Delsarte–Yudin and Cohn–Woo three-point bounds for 59 particles on the sphere S⁴ with the Gaussian core exp(−3r²)

N = 59 classical particles lie on the unit sphere in ℝ⁵, and r is the chord between two. The energy E sums exp(−3r²) over all 1711 pairs, and E₀ is its minimum.

Bounds are rounded outwards (lower ones down, upper ones up). The percentages that pairs and triples leave or close come from the printed bounds.

With t = x·y = 1 − r²/2, a pair has f(t) = exp(6t − 6). The zonal polynomials of S⁴ are P₁ = t, P₂ = (5t² − 1)/4, P₃ = (7t³ − 3t)/4, P₄ = (21t⁴ − 14t² + 1)/8, P₅ = (33t⁵ − 30t³ + 5t)/8, P₆ = (429t⁶ − 495t⁴ + 135t² − 5)/64, … By the addition theorem, each structure factor S_k = 1 + (2/59) Σ_pairs P_k(t) is a sum of squares. For h = Σ c_k P_k,
E = 1740.5 c₀ − 29.5 h(1) + Σ_pairs (f − h) + 29.5 Σ_(k≥1) c_k S_k,
so E₀ ≥ 1740.5 c₀ − 29.5 h(1) if h ≤ f and c₁, c₂, … ≥ 0.

Where should h touch f? The uniform moments are ⟨t^j⟩ = 0, 1/5, 0, 3/35, 0, 1/21, 0, … If S₁ to S_m vanished, a particle's 58 partners would have Σ t^j = 59⟨t^j⟩ − 1 = −1, 54/5, −1, 142/35, −1, 38/21, −1, … up to j = m. Rule m, the Gauss or Radau quadrature for these sums, puts w partners at each root t of a polynomial. As f's derivatives are nonnegative, its Hermite interpolant there is an h ≤ f. Each has c_k ≥ 0, and proves E₀ ≥ 29.5 Σ w f. The last column is the rule's own 1 + Σ w P_(m+1)(t), which no real configuration can make negative. All entries are calculated from the unrounded t and w.
m | polynomial | t (w) | f(t) | lower bound | S_(m+1)
1 | 58t + 1 | −0.017 (58) | 0.002235 | 3.8 | −13
2 | (t + 1)(285t − 49) | −1 (9.36), 0.172 (48.64) | 6.144×10⁻⁶, 0.006954 | 9.9 | −14
3 | 265t² + 20t − 49 | −0.469 (27.62), 0.394 (30.38) | 0.0001483, 0.02635 | 23.7 | −5.2
4 | (t + 1)(343t² − 58t − 49) | −1 (2.61), −0.303 (31.65), 0.472 (23.73) | 6.144×10⁻⁶, 0.0004030, 0.04205 | 29.81 | −4.7
5 | 273t³ + 70t² − 97t − 10 | −0.693 (11.2), −0.099 (28.85), 0.535 (17.95) | 3.879×10⁻⁵, 0.001370, 0.06152 | 33.754 | −0.99
6 | (t + 1)(609t³ + 77t² − 203t − 11) | −1 (0.62), −0.618 (13.21), −0.054 (27.2), 0.545 (16.96) | 6.144×10⁻⁶, 6.069×10⁻⁵, 0.001797, 0.06539 | 34.183 | 1.8
At m = 7, 189t⁴ + 420t³ + 14t² − 140t − 11 has a root outside (−1, 1). Rule 6 has S₈ = 4.8, S₉ = −1.1, S₁₀ = −0.31, S₁₁ = 0.97, S₁₂ = 1.8. Imposing S_k ≥ 0 up to k = 22 gives 34.267.

For an explicit h of degree 5, round the nodes to −0.7, −0.7, −0.1, −0.1, 0.5, 0.5 (doubled where h is tangent). Calculated unrounded and shown to 5 decimals, f's divided differences are
order 0: 0.00004, 0.00004, 0.00136, 0.00136, 0.04979, 0.04979
order 1: 0.00022, 0.00221, 0.00816, 0.08071, 0.29872
order 2: 0.0033, 0.00993, 0.12091, 0.36335
order 3: 0.01104, 0.09249, 0.40406
order 4: 0.06787, 0.25964
order 5: 0.15981
h = 0.00004 + 0.00022(t + 0.7) + 0.0033(t + 0.7)² + 0.01104(t + 0.7)²(t + 0.1) + 0.06787(t + 0.7)²(t + 0.1)² + 0.15981(t + 0.7)²(t + 0.1)²(t − 0.5)
= 0.00229 + 0.01124t + 0.02838t² + 0.11644t³ + 0.24366t⁴ + 0.15981t⁵
= 0.02886 + 0.09919 P₁ + 0.15266 P₂ + 0.14956 P₃ + 0.09282 P₄ + 0.03874 P₅.
Here f − h = (t + 0.7)²(t + 0.1)²(t − 0.5)² f⁽⁶⁾(ξ)/720 ≥ 0, h(1) = 0.56183 and E₀ ≥ 33.6.

Could real particles follow rule 6? Call its shells A, B, C, D. The polynomials ℓ_a = Σ ℓ_ak P_k that are 1 on shell a and 0 on the others are −0.0129 − 0.1706 P₁ − 0.1812 P₂ − 1.0235 P₃, 0.2887 − 0.3688 P₁ + 1.6205 P₂ + 2.2779 P₃, 0.3831 − 0.5129 P₁ − 2.6809 P₂ − 1.7849 P₃, 0.3411 + 1.0523 P₁ + 1.2416 P₂ + 0.5305 P₃. Sums of their products would be uniform averages, so a pair in shell c, at t, would carry 59 Σ ℓ_ak ℓ_bk P_k(t)/n_k − ℓ_a(1)δ_bc − ℓ_b(1)δ_ac triangles with the other sides a and b, where n_k = 1, 5, 14, 30 counts harmonics. The table uses the unrounded t and ℓ, and takes each triangle on one of its sides.
ab on c | Gram determinant | count
AA on A | −4 | 0.521
AB on A | −2.619 | −1.433
AC on A | −1.11 | 1.725
AD on A | −0.207 | −1.188
BB on A | −1.529 | 4.174
BC on A | −0.451 | −6.019
BD on A | −0.005 | 16.492
CC on A | −0.011 | 29.58
CD on A | −0.242 | 1.915
DD on A | −1.19 | −0.257
BB on B | −0.62 | −0.68
BC on B | 0.192 | 5.169
BD on B | 0.355 | 7.527
CC on B | 0.608 | 13.957
CD on B | 0.353 | 8.359
DD on B | −0.345 | 0.296
CC on C | 0.991 | 10.472
CD on C | 0.7 | 8.269
DD on C | 0.37 | 4.588
DD on D | 0.432 | 8.384
The count is negative for AB on A, AD on A, BC on A, DD on A and BB on B. The count is positive, although a negative determinant forbids the triangle, for AA on A, AC on A, BB on A, BD on A, CC on A, CD on A and DD on B.

For three distinct particles x, y, z let u = x·y, v = x·z, p = y·z − uv and q = (1 − u²)(1 − v²). The zonal polynomials of the azimuths about x become Q₀ = 1, Q₁ = p, Q₂ = (4p² − q)/3, Q₃ = 2p³ − pq, Q₄ = (16p⁴ − 12p²q + q²)/5, Q₅ = (16p⁵ − 16p³q + 3pq²)/3, … Averaged over triples, M_k[i, j] = 57⟨u^i v^j Q_k⟩ + ⟨u^(i+j) (1 − u²)^k⟩ is positive semidefinite, by the same addition theorem, and the Gram determinant requires q ≥ p². A semidefinite program adds this up to total degree D, and interval arithmetic verifies its bound.
D | moments | nearest shells t (w) with w > 0.06, uncertified | lower bound | seconds
12 | 101 | …, −0.8 (0.9), −0.67 (8.6), −0.36 (8.2), −0.01 (23.4), 0.55 (16.6) | 34.269 | 1.7
14 | 146 | …, −0.67 (9.4), −0.34 (8.2), −0.02 (22.7), 0.25 (0.6), 0.55 (16.3) | 34.301 | 3.3
16 | 203 | …, −0.42 (6.7), −0.18 (8.1), 0.02 (18.2), 0.47 (1.4), 0.55 (15.1) | 34.349 | 11
At D = 16 the partners aren't all resolved into sharp shells. Each t is a group's mean, and the rms spread about the means is 0.03.

The best of 1000 numerical descents has, numerically, 12 kinds of site, with t from −0.985 to 0.662. Its verified energy gives 34.349 ≤ E₀ ≤ 34.706. Random positions average 59.41, so the correlation energy (the amount that the upper bound saves) is 24.70. Pairs alone leave 1.8% of the correlation energy. Triples close 0.5% of that at D = 12, 7.7% at D = 14 and 18.7% at D = 16, leaving 1.4%.

At D = 16 the gain over pairs (uncertified) falls to 93% without M₀, 30% without M₁, 50% without M₂, 44% without M₃, 86% without M₄ and 91% without M₅. It stays above 95% without q ≥ p². These tests don't cover the other constraints. S₁ to S₁₀ are 0, 0.00061, 0, 0.00054, 0, 0.018, 2.5, 2.8, 0.44, 0 in the relaxed optimum (where 0 means under 10⁻⁴) and 1.8×10⁻⁶, 0.00064, 0.0022, 0.0067, 0.036, 0.16, 2.6, 2.2, 0.43, 0.44 in the trial. On the trial, the certificate's slack comes from penalized triangles (29%), M₄ (19%), M₃ (14%), M₂ (14%), M₅ (8%), the S_k (6%) and smaller terms (10%).